Electron capture from He⁺ (n = 3) into Na¹⁰⁺ (n = 13)

An electron in ℝ³ has H = −½Δ − 11/r_A − 2/r_B in atomic units, with A and B fixed R apart. In ξ = (r_A+r_B)/R and η = (r_B−r_A)/R, the level 14rπ of NaHe¹²⁺ has axial angular momentum m = 1, no node in ξ and 12 nodes in η, and 15tπ has one more in η (the names are those of the united atom). How close do their energies E come for 50 ≤ R ≤ 80?

Bounds are rounded outwards (lower ones down, upper ones up). Percentages and the tables' bounds on the gap come from the printed numbers.

A's n = 13 parabolic state with n₁ = 0, n₂ = 11 has E ≈ −0.3580 − 2/R − 39/R² − 779.4/R³, and B's n = 3 state with n₂ = 1 has E ≈ −2/9 − 11/R − 99/(4R²) + 99/(4R³). To order 1/R these uncertified curves meet at 9/(413/3042) = 66.3, and with all their terms at 63.1. Their combinations have 11 + 1 = 12 or 13 nodes in η.

With E = −2p²/R², 2r_Ar_B(H−E) is the sum of X = −∂(ξ²−1)∂ + 1/(ξ²−1) + p²(ξ²−1) − 13Rξ on ξ > 1 and Y = −∂(1−η²)∂ + 1/(1−η²) + p²(1−η²) − 9Rη on |η| < 1. Both levels use X's lowest eigenvalue α, with Y's 13th or 14th β. Those never coincide, so 14rπ and 15tπ can't cross. As α + β grows with p and vanishes at a level, the level is above a trial energy exactly when α + β > 0 there. On Laguerre and Legendre series, X and Y are diagonal plus a sum of squares. Dropping the squares beyond a cut gives exact floors under α and β, and zeroing the coefficients beyond it gives ceilings.
At R = 62.4729 and p = 28.1128, 14rπ has α ≤ −730.3605 and β ≤ 730.3599, so α + β ≤ −0.0006, and 15tπ has α ≥ −730.3606 and β ≥ 730.3609, so α + β ≥ 0.0003. In Y, 790.3(1−η²) − 562.3η crests at η = −0.36 with the value 890.3, 159.9 above 14rπ's β ≈ 730.4, so the electron has to tunnel from B to A.

At 62.4729, cuts at N Laguerre and L Legendre terms give:
N | L | 14rπ | 15tπ | apart by at least | time
3 | 36 | [−0.4143, −0.4049] | [−0.4057, −0.4020] | overlap | 40 ms
3 | 39 | [−0.40597, −0.40499] | [−0.40563, −0.40479] | overlap | 40 ms
4 | 42 | [−0.405021, −0.404999] | [−0.405006, −0.404995] | overlap | 40 ms
4 | 46 | [−0.4050052, −0.4050004] | [−0.4050019, −0.4049993] | overlap | 50 ms
5 | 46 | [−0.40500062, −0.40500056] | [−0.40499952, −0.40499946] | 0.00000104 | 40 ms
6 | 50 | [−0.40500057, −0.40500056] | [−0.40499947, −0.40499946] | 0.00000109 | 40 ms

From 50 to 80 the two trade places. The last column has each one's probability (uncertified) of being on B's side of the crest in Y's potential.
R | 14rπ | 15tπ | gap ≤ | on B
50 | [−0.454, −0.453] | [−0.426, −0.425] | 0.029 | >0.99, <0.01
62.4715 | [−0.4050045, −0.4050044] | [−0.4050015, −0.4050014] | 3.1×10⁻⁶ | 0.96, 0.04
62.4725 | [−0.4050016, −0.4050015] | [−0.4050002, −0.4050001] | 1.5×10⁻⁶ | 0.79, 0.21
62.4729 | [−0.405000568, −0.405000567] | [−0.404999467, −0.404999466] | 1.11×10⁻⁶ | 0.51, 0.49
62.4735 | [−0.4049996, −0.4049995] | [−0.4049980, −0.4049979] | 1.7×10⁻⁶ | 0.14, 0.86
62.474 | [−0.4049990, −0.4049989] | [−0.4049966, −0.4049965] | 2.5×10⁻⁶ | 0.06, 0.94
80 | [−0.392, −0.391] | [−0.364, −0.363] | 0.029 | <0.01, >0.99

A table says nothing between its rows, but the product RE falls as R grows, by the virial theorem. So on a stretch [x, y] the gap is at least (y × 15tπ's floor at y − x × 14rπ's ceiling at x)/y. For instance,
on [75, 80], (75×0.394 − 80×0.364)/80 ≥ 0.00537;
on [71.4, 75], (71.4×0.396 − 75×0.374)/75 ≥ 0.00299;
on [68.9, 71.4], (68.9×0.398 − 71.4×0.382)/71.4 ≥ 0.00206;
on [62.472903, 62.472975], (62.472903×0.40500056 − 62.472975×0.40499931)/62.472975 ≥ 7.83×10⁻⁷;
on [62.47283, 62.472903], (62.47283×0.40500071 − 62.472903×0.40499947)/62.472903 ≥ 7.66×10⁻⁷;
on [62.472753, 62.47283], (62.472753×0.40500089 − 62.47283×0.40499961)/62.47283 ≥ 7.80×10⁻⁷;
on [53.1, 55.9], (53.1×0.438 − 55.9×0.414)/55.9 ≥ 0.00206;
on [50, 53.1], (50×0.453 − 53.1×0.419)/53.1 ≥ 0.00755.
74 stretches prove a gap of at least 7.00×10⁻⁷, 98 stretches (5.7 s) prove 1.00×10⁻⁶, and 151 stretches (10 s) prove 1.08×10⁻⁶. So the least gap is in [1.08×10⁻⁶, 1.11×10⁻⁶], which fixes it to 2.8%; its top end is 0.00050% of He⁺'s n = 3 binding energy.

The slopes of the two series differ by 9/R² − 28.5/R³ − 2412/R⁴ = 0.00203 at R = 62.5. With that, Landau–Zener theory (no bound) gives even odds of capture in one passage at the radial speed π(1.11×10⁻⁶)²/(2 ln 2 × 0.00203) = 1.4×10⁻⁹.